Band minimum with Rashba spin–orbit coupling and a Zeeman term, in a centred rectangular lattice with plane group cm

A spin-½ particle in the infinite plane has H = p² + 1.5 p₁σy − 1.5 p₂σx + 1.5 σz + V, where p₁ and p₂ are the components of −i∇ along ∇x and across it (on the side of ∇y), and

V = C₁ − 1.5 C₂ + 0.6 C₃
C₁ = cos x cos y
C₂ = cos x sin y
C₃ = sin 2y

The coordinates are the phases bᵢ·r of the conventional cell's reciprocal basis, so ∇² = ∂x² + 1.5∂y², with energies in units of ħ²b₁²/2m. Reciprocal vectors G = (h, j) have integer entries with h + j even, and |G|² = h² + 1.5j². Bound its least energy E₁ over all Bloch vectors. Γ is the point k = 0.

Bounds are rounded outwards (lower ones down, upper ones up), and squared distances are rounded up. Percentages come from the printed numbers.

Term by term V ≥ −(1×1 + 1.5×1 + 0.6×1) = −3.1, and subdividing the cell proves V ≥ v = −2.39. First bound E₀, the least energy of p² + V, whose eigenfunction is positive and so fully symmetric.

function | t = p² | mean square
f₁ = 1 | 0 | 1
f₂ = cos x cos y | 2.5 | 1/4
f₃ = cos x sin y | 2.5 | 1/4
f₄ = cos 2x | 4 | 1/2
f₅ = cos 2y | 6 | 1/2
f₆ = sin 2y | 6 | 1/2
f₇ = cos 2x cos 2y | 10 | 1/4
f₈ = cos 2x sin 2y | 10 | 1/4
f₉ = cos x cos 3y | 14.5 | 1/4

C₁f₁ = f₂
C₂f₁ = f₃
C₃f₁ = f₆
Vf₁ = f₂ − 1.5 f₃ + 0.6 f₆
C₁f₃ = (1/4) f₆ + (1/4) f₈
C₂f₃ = (1/4) f₁ + (1/4) f₄ − (1/4) f₅ − (1/4) f₇
C₃f₃ = (1/2) f₂ − (1/2) f₉
Vf₃ = −0.375 f₁ + 0.3 f₂ − 0.375 f₄ + 0.375 f₅ + 0.25 f₆ + 0.375 f₇ + 0.25 f₈ − 0.3 f₉

Orthogonal to f₁ and f₃, p² + V ≥ t + v ≥ 2.5 − 2.39 = 0.11. So E = −0.69 is a lower bound if the Schur complement of p² + V − E on f₁ and f₃ is nonnegative. Each other function lowers that by at most the product of its couplings over t + v − E, which leaves [[a, b], [b, c]], with
a = 0.69 − 0.25/0.8 − 0.18/4.3 ≥ 0.3356
c = 0.7975 − 0.0225/0.8 − 0.0703125/2.3 − 0.1015625/4.3 − (13/256)/8.3 − 0.0225/12.8 ≥ 0.7073
|b| = |−0.375 − 0.075/0.8 − 0.075/4.3| ≤ 0.4862
As a > 0 and ac ≥ b², E₀ ≥ −0.69. From above, f₁ + u f₃ has energy (−0.75 u + 0.625 u²)/(1 + 0.25 u²), and u = 0.55 gives E₀ ≤ −0.207. More functions give −0.395 ≤ E₀ ≤ −0.394.

Without V the least energy is min [p² − √(2.25 p² + 2.25)] = −1.5, so E₁ ≥ −3.89. Multiplying the minimizing spinor plane wave by that eigenfunction gives E₁ ≤ E₀ − 1.5 ≤ −1.89. Completing squares, H = (p₁ + 0.75σy)² + (p₂ − 0.75σx)² − 1.125 + 1.5σz + V. A gauge field, even a matrix one, can't bring the kinetic energy below that of the spinor's modulus, so this diamagnetic inequality gives E₁ ≥ E₀ − 1.125 − 1.5 ≥ −3.02. Or give a share s of p² to the spin terms and the rest to V, and add the two parts' least energies. These rows include the best of s = 0.1, 0.2, …, 0.9:

s | spin part ≥ | lattice part ≥ | E₁ ≥
0.3 | −2.18 | −0.56 | −2.74
0.5 | −1.63 | −0.75 | −2.38
0.7 | −1.51 | −1.05 | −2.56

V's symmetries, with the spin turned to match and time reversed for each reflection, leave 1/2 of the zone, a polygon with corners (1, 0), (−1, 0), (1, 1/6), (0, 5/6) and (−1, 1/6). Keep 82 spinor waves, and use H ≥ p² − 1.5 |p| − 3.89 on the rest, with |p| ≥ |G| − max |k|, in a Schur complement at energy 1.1, to get a lower matrix. Cut the domain into cells, and let μ be the lower matrix's least eigenvalue at k, which is at most the lowest band there. For any point c, μ − |k − c|² is concave in k, so its least value at the corners bounds the whole cell. With rounded entries, eight triangles give E₁ ≥ −2.50:

corners | μ there | c | squared distance to c | least difference
(0, 0), (−1, 0), (0, 1/12) | −2.12, −2.07, −2.11 | (−0.47, 0) | 0.23, 0.29, 0.24 | −2.36
(0, 1/12), (−1, 0), (−1, 1/6) | −2.11, −2.07, −2.07 | (−0.49, 0.08) | 0.25, 0.27, 0.28 | −2.36
(0, 1/12), (0, 5/6), (−1, 1/6) | −2.11, −2.07, −2.07 | (−0.44, 0.44) | 0.39, 0.43, 0.43 | −2.50
(1/2, 5/12), (0, 5/6), (0, 1/12) | −2.10, −2.07, −2.11 | (0.05, 0.44) | 0.21, 0.24, 0.20 | −2.31
(1/2, 5/12), (1, 1/6), (0, 5/6) | −2.10, −2.07, −2.07 | (0.5, 0.5) | 0.02, 0.42, 0.42 | −2.49
(1, 0), (0, 0), (0, 1/12) | −2.07, −2.12, −2.11 | (0.47, 0) | 0.29, 0.23, 0.24 | −2.36
(1, 0), (1/2, 5/12), (0, 1/12) | −2.07, −2.10, −2.11 | (0.48, 0.04) | 0.28, 0.22, 0.24 | −2.35
(1, 0), (1, 1/6), (1/2, 5/12) | −2.07, −2.07, −2.10 | (0.74, 0.22) | 0.15, 0.08, 0.12 | −2.22

Ritz's value at (−1/32, 0), found by the bisection below, gives E₁ ≤ −2.110338. The slack is the distance to the best upper bound, as a share of E₀ − E₁ ≈ 1.72. Now bisect the worst cell repeatedly, each half keeping its parent's bound if that is better. Here the corner values and distances aren't rounded.

method | E₁ ≥ | slack | time
diamagnetic | −3.02 | 53% | –
sharing, s = 0.5 | −2.38 | 16% | –
three triangles | −3.08 | 56% | 17 ms
eight triangles | −2.50 | 23% | 63 ms
30 triangles | −2.186 | 4.4% | 0.2 s
120 triangles | −2.1176 | 0.42% | 0.99 s
500 triangles | −2.110360 | 0.0013% | 4.7 s

So −2.110360 ≤ E₁ ≤ −2.110338. At Γ the band is at least −2.110290, so the minimum isn't there. The spin terms gain between 1.14 and 1.15 times what they do without V. At other couplings:

spin–orbit terms times | E₀ − E₁ | without V | a near-best k
0.5 | [1.54, 1.55] | 1.50 | (0, 0)
1 | [1.71, 1.72] | 1.50 | (−0.03, 0)
1.5 | [2.32, 2.33] | 1.71 | (−0.98, 0)